Thermal magnetization of the spin-½ anisotropic XY antiferromagnet in a field on the prismatic pentagonal lattice with two types of bond at T = 30

The infinite prismatic pentagonal lattice has sites A, B and C in each cell (x,y). With a bare letter meaning cell 0, the bonds of type 1 are the translates of A–B, A–B(−1,0), A–C(0,−1) and B–C; those of type 2 are the translates of C–C(1,0). Each site has Pauli matrices X, Y, Z, and H is the sum of 2 XᵢXⱼ + YᵢYⱼ over bonds of type 1, 4 XᵢXⱼ + 2 YᵢYⱼ over bonds of type 2 and −3 Zᵢ over sites. Bound ⟨Z₁⟩, where spin 1 is on C, in any equilibrium state at temperature T = 30 that has all of H's symmetries.

Bounds are rounded outwards (lower ones down, upper ones up), unless marked "about". Gaps come from the printed numbers.

In equilibrium no local operator a can lower the free energy, which gives the energy–entropy balance ⟨a†[H,a]⟩/T ≥ ⟨a†a⟩ ln(⟨a†a⟩/⟨aa†⟩). The right side is convex, and so at least its tangent (1 + t)⟨a†a⟩ − c⟨aa†⟩ whenever c ≥ eᵗ.

Number the nearby sites 2 = C(1,0), 3 = A(0,1), 4 = B, 5 = C(−1,0), 6 = A(1,1), 7 = B(1,0), 8 = C(2,0). Then [H, X₁] = −2iZ₁Y₃ − 2iZ₁Y₄ − 4iZ₁Y₂ − 4iZ₁Y₅ − 6iY₁ and [H, Z₁] = −4iY₁X₃ + 2iX₁Y₃ − 4iY₁X₄ + 2iX₁Y₄ − 8iY₁X₂ − 8iY₁X₅ + 4iX₁Y₂ + 4iX₁Y₅, and so on. Symmetry, with complex conjugation, reduces the averages needed below to m₁ = ⟨Z₁⟩, m₂ = ⟨X₁X₂⟩, m₃ = ⟨Y₁Y₂⟩, m₄ = ⟨Y₁Y₃⟩ and m₅ = ⟨X₁X₃⟩. Each inequality is scaled to whole numbers.

For a lower bound:
a = X₂ + iY₂ has ⟨a†a⟩ = 2 − 2m₁, ⟨aa†⟩ = 2 + 2m₁ and ⟨a†[H,a]⟩ = −12 + 12m₁ − 16m₂ − 8m₃ − 4m₄ − 8m₅, and with t = 1/4, c = 9/7 gives −69 + 1149m₁ − 112m₂ − 56m₃ − 28m₄ − 56m₅ ≥ 0.
As no m exceeds 1 in size, m₁ ≥ −61/383, about −0.159.

For an upper bound:
a = X₂ − iY₂ has ⟨a†a⟩ = 2 + 2m₁, ⟨aa†⟩ = 2 − 2m₁ and ⟨a†[H,a]⟩ = 12 + 12m₁ − 16m₂ − 8m₃ − 4m₄ − 8m₅, and with t = 1/2, c = 5/3 gives 11 − 89m₁ − 8m₂ − 4m₃ − 2m₄ − 4m₅ ≥ 0.
As no m exceeds 1 in size, m₁ ≤ 29/89, about 0.326.

Imposing this for every a on k connected sites, at 12 equally spaced t up to ±0.55, with stationarity and positive density matrices on k + 1 sites, is a semidefinite program. Gaps are relative to the last interval's midpoint, 0.0970.
k | shapes of k sites | unknown averages | m₁ ≥ | m₁ ≤ | gap | time
1 | 2 | 11 | −0.129 | 0.270 | 411% | 0.5 s
2 | 3 | 55 | 0.070 | 0.126 | 58% | 0.6 s
3 | 5 | 405 | 0.079 | 0.115 | 37% | 13 s

At k = 3, the range is [−0.976, 0.976] without the balance inequalities, [0.079, 0.157] with only the negative t, [0.070, 0.115] with only the positive t, and [0.078, 0.116] with four t up to ±0.45. Leaving out stationarity changes neither end by as much as 0.001. At other temperatures, with the t spaced to suit, it is [0.023, 0.027] at T = 120, [0.045, 0.054] at T = 60, [0.108, 0.247] at T = 15 and [0.062, 0.454] at T = 15/2.